The saturation field of the Hubbard model on the square lattice with diagonal bonds

Spin-½ electrons move on an infinite two-dimensional lattice. The bond vectors, in the lattice basis, are of two types:
  α (sides): (1,0), (0,1), with t = 1
  β (diagonals): (1,1), (1,−1), with t = 0.25
Each site has eight bonds.

  H = −Σ_bonds t T_ij + Σ_sites U d_i,

with T_ij = Σ_σ (c†_iσ c_jσ + h.c.), n_i = n_i↑ + n_i↓ and d_i = n_i↑ n_i↓. Here U = 1. There is n = 1 electron per site. A field adds −ω times the total Sᶻ. What is the least ω = ω_c at which the state with all spins up is a ground state?

Bounds are rounded outwards (lower ones down, upper ones up), and Lanczos's values of Δ up; a tiny safety margin can shift even round values. Percentages come from the printed bounds.

A lower bound on ω_c. The polarized state cannot hop, and is an eigenstate of H with energy 0 per site. If one flipped spin changes H by Δ, a dilute gas of them wins for ω < −Δ. Apply S⁻_i, summed over the cells R with phase exp(ik·R) at k = (π, π). Lanczos's recursion from this state has the diagonal elements 0, 1, 1, 1, 1 and squared couplings 16, 20, 15.2, 1636/95. Two vectors give Δ = 0.5 − √(0.25 + 16) ≤ −3.5311, and further ones −5.2488, −5.9264 and −6.2927.
A larger basis has every configuration, up to translation, that H reaches in a few steps from a flip within one site. With 121 of them, the lowest Δ is about 0.000 at k = (0, 0), −3.095 at (0, π/2), −4.767 at (0, π), −3.194 at (π/3, π/3), −5.911 at (2π/3, 2π/3), −5.933 at (π, π/2) and −6.762 at (π, π). At k = (π, π) the proved bounds are:
steps | configurations | ω_c is at least
1 | 9 | 4.9364
2 | 25 | 6.0571
3 | 49 | 6.4654
4 | 81 | 6.6570
6 | 169 | 6.8250
9 | 361 | 6.9145
12 | 625 | 6.9495
The flip can also fall apart. A hole at k = (π, π) changes H by at most −3.0000, and a distant down electron at k = (0, 0) by at most −4.0000, so ω_c ≥ 7, which is better.

An upper bound. Spread the terms of one cell of H − ωSᶻ − μ Σ n_i over equivalent places in a cluster operator h, or in several (I, II, …). The whole is then a positive sum of symmetric copies of these, so if all spins up is lowest in each, it is an exact ground state. The table has the least ω for which this was proved, with each type of term's total shared equally and with the shares optimized. In equal sharing, each of several clusters counts once for every symmetric copy that it has per cell. Sites are named by position, so 10 is the site at (1,0).
row | sites | bonds | equal weights | optimized | excess over 7 | seconds
(a) | 00 01; 01 10 | 1α; 1β | 15.508 | 9.513 | 36% | 0.1
(b) | 00 01 10 | 2α 1β | 8.001 | 7.353 | 5.0% | <0.1
(c) | 00 01 10 11 | 4α 2β | 7.271 | 7.271 | 3.9% | <0.1
(d) | 00 01 02 10 11 | 5α 3β | 7.824 | 7.219 | 3.1% | 0.3
(e) | 00 01 02 10 11 12 | 7α 4β | 7.485 | 7.185 | 2.6% | 0.8
(f) | 01 02 10 11 12 20 21 | 8α 6β | 7.817 | 7.159 | 2.3% | 3
(g) | 00 01 02 10 11 12 21 | 8α 6β | 8.064 | 7.159 | 2.3% | 3

Row (a), with sites numbered from 1 as listed, has bonds α 12 in I and β 12 in II. At ω = 9.52 and μ = 0.311, take
  h on I = −2 T_12 + 0.8(d_1 + d_2)/2 − 0.252(n_1 + n_2)/2 − 7.614(Sᶻ_1 + Sᶻ_2)/2.
  h on II = −0.5 T_12 + 0.2(d_1 + d_2)/2 − 0.059(n_1 + n_2)/2 − 1.906(Sᶻ_1 + Sᶻ_2)/2.
All spins up has −4.059 and −1.012. With Sᶻ lower by ½, 1, 3/2, … the lowest levels exceed that by about 0.03, 0.002, 3.84, 7.61 on I; 0.006, 0.002, 0.96, 1.91 on II. So ω_c ≤ 9.52. The table's 9.513 has a separate certificate, not shown, with less rounded coefficients.

Row (b) has bonds α 12 13, β 23. At ω = 7.36 and μ = −0.339, take
  h = −2(T_12 + T_13)/2 − 0.5 T_23 + 0.673 d_1 + 0.327(d_2 + d_3)/2 − 0.388 n_1 + 0.727(n_2 + n_3)/2 − 3.676 Sᶻ_1 − 3.684(Sᶻ_2 + Sᶻ_3)/2.
All spins up has −3.341. The levels exceed that by about 0.004, 0.003, 0.006, 1.82, 4.68, 7.36. So ω_c ≤ 7.36. The table's 7.353 has a separate certificate.

Row (d) has bonds α 12 14 23 25 45, β 15 24 35. At ω = 7.22 and μ = −0.501, take
  h = −0.622 T_12 − 0.136 T_14 − 0.47 T_23 − 0.63 T_25 − 0.142 T_45 − 0.242 T_15 − 0.191 T_24 − 0.067 T_35 + 0.184 d_1 + 0.516 d_2 + 0.09 d_3 + 0.022 d_4 + 0.188 d_5 + 0.151 n_1 − 0.067 n_2 + 0.022 n_3 + 0.18 n_4 + 0.215 n_5 − 1.369 Sᶻ_1 − 3.107 Sᶻ_2 − 0.846 Sᶻ_3 − 0.503 Sᶻ_4 − 1.395 Sᶻ_5.
All spins up has −3.109. The levels exceed that by about 0.01, 0.0003, 0.03, 0.24, 0.68, 1.12, 1.78, 2.93, 5.09, 7.22. So ω_c ≤ 7.22. The table's 7.219 has a separate certificate.

Row (e) has bonds α 12 14 23 25 36 45 56, β 15 24 26 35. At ω = 7.19 and μ = −0.493, take
  h = −1.216(T_12 + T_23 + T_45 + T_56)/4 − 0.182(T_14 + T_36)/2 − 0.602 T_25 − 0.5(T_15 + T_24 + T_26 + T_35)/4 + 0.321(d_1 + d_3 + d_4 + d_6)/4 + 0.679(d_2 + d_5)/2 + 0.335(n_1 + n_3 + n_4 + n_6)/4 + 0.158(n_2 + n_5)/2 − 2.842(Sᶻ_1 + Sᶻ_3 + Sᶻ_4 + Sᶻ_6)/4 − 4.348(Sᶻ_2 + Sᶻ_5)/2.
All spins up has −3.102. The levels exceed that by about 0.01, 0.001, 0.10, 0.26, 0.61, 0.97, 1.47, 1.98, 2.51, 3.67, 5.37, 7.19. So ω_c ≤ 7.19. The table's 7.185 has a separate certificate.

Rows (f) and (g) tie for best, and equal weights reach only 7.271. Result: 7 ≤ ω_c ≤ 7.159. So no larger complex can lie more than 0.159 per flip below the best of the trial states. The upper bound comes from row (f), by a separate certificate that is not shown.